Pair binding on a seven-site cluster with 19 bonds in the repulsive Hubbard model, over a range of U

The seven sites have one orbital each, and the 19 bonds are 1–2–…–7, 1–3, 1–4, 1–6, 1–7, 2–4, 2–5, 2–6, 2–7, 3–5, 3–6, 3–7, 4–7 and 5–7. The Hamiltonian is H = −t Σ hᵢⱼ + U Σ nᵢ↑nᵢ↓, where hᵢⱼ = Σσ (c†ᵢσ cⱼσ + h.c.) hops along a bond. Here t = 1, so energies are in units of t.

E(N) is the lowest energy of this finite model with N electrons, and Δ = E(4) + E(2) − 2E(3) is negative when a pair binds. What is its sign throughout 6 ≤ U ≤ 16?

Lower bounds are rounded down, and intervals where Δ's sign is proved are rounded inwards. Percentages come from the printed intervals.

The one-electron levels are −5.464, 0 (twice), 1 (twice), 1.464 and 2, so three free electrons leave an open shell, with one in the two orbitals at 0. Values on a grid prove nothing in between, but each E is a minimum of functions linear in U, and so is concave. It therefore lies above the chord through any two lower bounds, between their points, and below the straight line ⟨H(U)⟩ of any one trial state, whose slope is that state's number of doubly occupied sites. The lower bounds below come from verified Cholesky factorizations (the numbers of multiplets are 49 for N = 2, 147 for N = 3 and 441 for N = 4; 0.5 s in all), and the lines from the lowest state at each point, rounded upwards.

U | E(2) ≥ | line above E(2) | E(3) ≥ | line above E(3) | E(4) ≥ | line above E(4)
6 | −10.3150 | −10.7381 + 0.0706U | −9.8434 | −10.5467 + 0.1173U | −9.3949 | −10.3689 + 0.1624U
6.95 | −10.2513 | −10.6949 + 0.0639U | −9.7382 | −10.4643 + 0.1045U | −9.2495 | −10.2527 + 0.1444U
8 | −10.1877 | −10.647 + 0.0575U | −9.6350 | −10.3749 + 0.0926U | −9.1070 | −10.1272 + 0.1276U
10 | −10.0832 | −10.5582 + 0.0476U | −9.4689 | −10.2136 + 0.0745U | −8.8784 | −9.9014 + 0.1024U
12 | −9.9961 | −10.4744 + 0.0399U | −9.3340 | −10.0665 + 0.0611U | −8.6934 | −9.6961 + 0.0836U
14 | −9.9227 | −10.3966 + 0.0339U | −9.2226 | −9.9341 + 0.0509U | −8.5411 | −9.5118 + 0.0694U
16 | −9.8599 | −10.3252 + 0.0291U | −9.1291 | −9.8156 + 0.043U | −8.4139 | −9.3474 + 0.0584U

The lines above the mean of E(2) and E(4) from U = 14 and 16 meet at U ≈ 14.924, at a height of −9.1834. The rival chord, under E(3), is at −9.1794 there and clears both ends too, so Δ < 0 on that whole interval. Between U = 14 and 16, the chord under E(3) minus the line −9.9542 + 0.05165U above the mean of E(2) and E(4) goes from 0.0085 to −0.0013, which gives Δ < 0 from 14 up to 15.734. The points were chosen one at a time, each near the middle of a long stretch that was still open. Using every interval's chords and the lines from its two ends, they decide this much:

point added | proved | share of the range left open
6 and 16 | Δ < 0 on (6, 6.24) and (15.74, 16) | 95%
12 | Δ < 0 on (6, 6.35), (11.56, 12.97) and (15.04, 16) | 73%
8 | Δ < 0 on (6, 6.9), (7, 8.67), (11.25, 12.97) and (15.04, 16) | 48%
10 | Δ < 0 on (6, 6.9), (7, 12.97) and (15.04, 16) | 22%
14 | Δ < 0 on (6, 6.9) and (7, 16) | 1.0%
6.95 | Δ < 0 on (6, 16) | 0%

Repulsion alone thus binds a pair here: at U = 6.95, two copies of the cluster gain at least 0.0235 (in units of t) by holding 2 and 4 electrons instead of 3 each.